Is there a gap in a four-state chain with the moves 01 ↔ 20, 12 ↔ 21 and 13 ↔ 32?

Each site of an infinite chain has the states |0⟩, |1⟩, |2⟩, |3⟩, and H = Σhᵢ, where hᵢ acts on 2 consecutive sites as P₁ + P₂ + P₃ + 2P₄, with orthogonal projectors on
P₁: |01⟩ − |20⟩
P₂: 3|12⟩ − |21⟩
P₃: 2|13⟩ − |32⟩
P₄: |02⟩
Bound Δ, the infimum of the positive spectrum over all finite defects and domain walls between zero-energy states.

Lower bounds on the levels εₘ are rounded down.

The moves conserve the counts N(1) + N(2) and N(3). Up to period 3, the repeating patterns on which no term acts are 0, 1, 2, 3, 03, 003, 031 and 033.

On 3 sites, h₁+h₂ splits the strings on which it acts into connected classes. Those with the lowest nonzero levels are:
001 020: [[1,−1], [−1,5]]/2, characteristic polynomial x² − 3x + 1, eigenvalues (3 − √5)/2, (3 + √5)/2
011 201 220: [[1,−1,0], [−1,2,−1], [0,−1,1]]/2, eigenvalues 0, 1/2, 3/2
013 032 203: [[13,−4,−5], [−4,2,0], [−5,0,5]]/10, characteristic polynomial x(5x² − 10x + 3), eigenvalues 0, (5 − √10)/5, (5 + √10)/5
101 120 210: [[5,−5,0], [−5,14,−3], [0,−3,1]]/10, characteristic polynomial x(20x² − 40x + 11), eigenvalues 0, (10 − 3√5)/10, (10 + 3√5)/10
112 121 211 (and 1 more with this spectrum): [[9,−3,0], [−3,10,−3], [0,−3,1]]/10, eigenvalues 0, 7/10, 13/10
113 132 322: [[4,−2,0], [−2,5,−2], [0,−2,1]]/5, eigenvalues 0, 3/5, 7/5
123 213 232: [[9,−3,0], [−3,9,−4], [0,−4,2]]/10, characteristic polynomial x(25x² − 50x + 23), eigenvalues 0, (5 − √2)/5, (5 + √2)/5
130 301 320: [[8,0,−4], [0,5,−5], [−4,−5,7]]/10, characteristic polynomial x(10x² − 20x + 9), eigenvalues 0, (10 − √10)/10, (10 + √10)/10
131 312 321: [[8,0,−4], [0,9,−3], [−4,−3,3]]/10, characteristic polynomial x(50x² − 100x + 49), eigenvalues 0, (10 − √2)/10, (10 + √2)/10

Lower bounds. Let εₘ be the least nonzero level of m consecutive terms with open ends. Terms more than 1 apart commute, so their products are ≥ 0, and ‖h‖ ≤ 2. Squaring the block and adding its translates, as Knabe did, then gives Δ ≥ (mεₘ − 2)/(m − 1), which no length below makes positive. A semidefinite program also looks for a γ for which H² − γH splits into positive m-term pieces and positive distant products, so Δ ≥ γ.
m | largest matrix | εₘ ≥ | in the class of | unknowns in the program | γ | seconds
2 | 3 | 0.3291 | 101 | 4 | fails (≈ −0.013) | 0.02
3 | 6 | 0.0594 | 0013 | 44 | fails (≈ −0.0013) | 0.07
4 | 10 | 0.0305 | 00130 | 348 | none | 0.3
5 | 20 | 0.00966 | 001303 | – | not run | 0.3

Upper bounds. H maps a finite defect in such patterns only to other shapes and positions of it, and any positive level among these is at least Δ (z is the Bloch phase per step, tried at ±1). A search of hundreds of defects for low levels gave these examples:
- …111 2 111… only hops, in steps of 1. On it 10H = 10 − 3z − 3z⁻¹. At z = 1 this is 2/5.
- …111 3 222… only hops, in steps of 1. On it 5H = 5 − 2z − 2z⁻¹. At z = 1 this is 1/5.
- …222 0 111… only hops, in steps of 1. On it 2H = 2 − z − z⁻¹. Its rank is 0 at z = 1 but 1 at z = −1. So a band rises continuously from zero, as about 0.50 times the squared change in wave number.

Hence Δ = 0, and no block of any length could give a positive bound.